Random pinning in a harmonic zincblende lattice: the zero-point energy

Atoms of mass 1 (A) and 1/2 (B) on the infinite zincblende lattice (the diamond net, with A and B sites alternating) have one displacement x each. An A site (1/2 of all) has 4 neighbours, and a B site has 4 neighbours. A bond costs ½K(x_i − x_j)², with K = 1, and each A site has a tether 2x². Independently, with probability 3/4, each tether has its stiffness multiplied by 9.
Bound the quantum ground-state energy per atom, e, with ħ = 1.

Bounds and ranges, including those in percent, are rounded outwards (lower ends down, upper ends up). Gaps and other percentages come from the printed bounds.

Let ξ = 1 or 9 be the factor on a tether's stiffness, so that ξ_k = ⟨ξᵏ⟩ = 7, 61, 547, 4921, 44287. With D the force-constant matrix in mass-weighted coordinates, e = ½ tr √D per atom. This is 1.390313 to 1.390314 if every ξ = 1, and 2.282054 to 2.282055 if every ξ = 9. It is jointly concave in the ξ's and, as a trace norm, jointly convex in their square roots. By Jensen's inequality, the uniform crystal with ξ = 7 gives e ≤ 2.1139, and that with ξ = 25/4 = ⟨√ξ⟩² gives e ≥ 2.0452. Raising one ξ lowers D^(−1/2), and with it the slope of e in any other, so e is also concave in the probability. Two pure domains thus give e ≥ 1/4 × 1.390313 + 3/4 × 2.282054 ≥ 2.0591.

At most μ₀ = 1 mode per atom can have ω > 0. The moments μ_k = tr Dᵏ per atom are sums over closed walks on the atoms. Staying has the weight (4 + 4ξ)/m on A and 4/m on B, and stepping along a bond −K/m. Using one tether j times brings a factor ξ_j:
μ₁ = 6 + 2ξ₁ = 20
μ₂ = 48 + 16ξ₁ + 8ξ₂ = 648
μ₃ = 432 + 144ξ₁ + 96ξ₂ + 32ξ₃ = 24800
μ₄ = 4080 + 1536ξ₁ + 1024ξ₂ + 512ξ₃ + 128ξ₄ = 987248
μ₅ = 39456 + 17760ξ₁ + 11520ξ₂ + 6400ξ₃ + 2560ξ₄ + 512ξ₅ = 39640000

Now 2e sums ω over the modes, and μ_k sums ω²ᵏ. By Hölder's inequality, e ≤ ½√(μ₀μ₁) ≤ 2.2361 and e ≥ ½√(μ₁³/μ₂) ≥ 1.7568. Polynomials that are nonnegative for ω ≥ 0 and have no odd power beyond ω, summed over the modes, do better:
(ω − 3)²(ω − 6)²(ω² + 18ω + 99) = ω⁶ − 108ω⁴ + 6075ω² − 26244ω + 32076 ≥ 0, so 52488e ≤ 32076μ₀ + 6075μ₁ − 108μ₂ + μ₃, or e ≤ 2.0651.
ω(ω − 3)²(ω − 6)²(11ω³ + 198ω² + 1251ω + 2916) = 11ω⁸ − 1026ω⁶ + 33291ω⁴ − 539460ω² + 944784ω ≥ 0, so 1889568e ≥ 539460μ₁ − 33291μ₂ + 1026μ₃ − 11μ₄, or e ≥ 2.0119.

Such polynomials with n double roots need the moments up to μ_2n, and the best roots are Gauss nodes. The moments are exact, from an expansion in the fluctuations of ξ with the listed number of terms.
n | μ_2n/μ_(2n−1) | terms | e ≥ | e ≤ | gap/upper bound | seconds from n − 1 to n
2 | 39.8 | 43 | 2.0494 | 2.0618 | 0.60% | 0.002
3 | 40.2 | 131 | 2.05774 | 2.05938 | 0.080% | 0.004
4 | 40.3 | 371 | 2.05872 | 2.05929 | 0.028% | 0.005
5 | 40.3 | 1015 | 2.059210 | 2.059232 | 0.0011% | 0.009
6 | 40.3 | 2743 | 2.059223 | 2.059230 | 0.00034% | 0.02
In all, 2.059223 ≤ e ≤ 2.059230.

The random mixture lies 0.005% to 0.006% above two pure domains. At other probabilities, with n = 12:
probability | μ₁ | μ₂ | e ≥ | e ≤ | excess over domains
0.1 | 9.6 | 148.8 | 1.479543 | 1.479544 | 0.003% to 0.004%
0.25 | 12 | 264 | 1.613363 | 1.613364 | 0.007% to 0.008%
0.5 | 16 | 456 | 1.836334 | 1.836335 | 0.008% to 0.009%
0.9 | 22.4 | 763.2 | 2.192932 | 2.192933 | 0.002% to 0.003%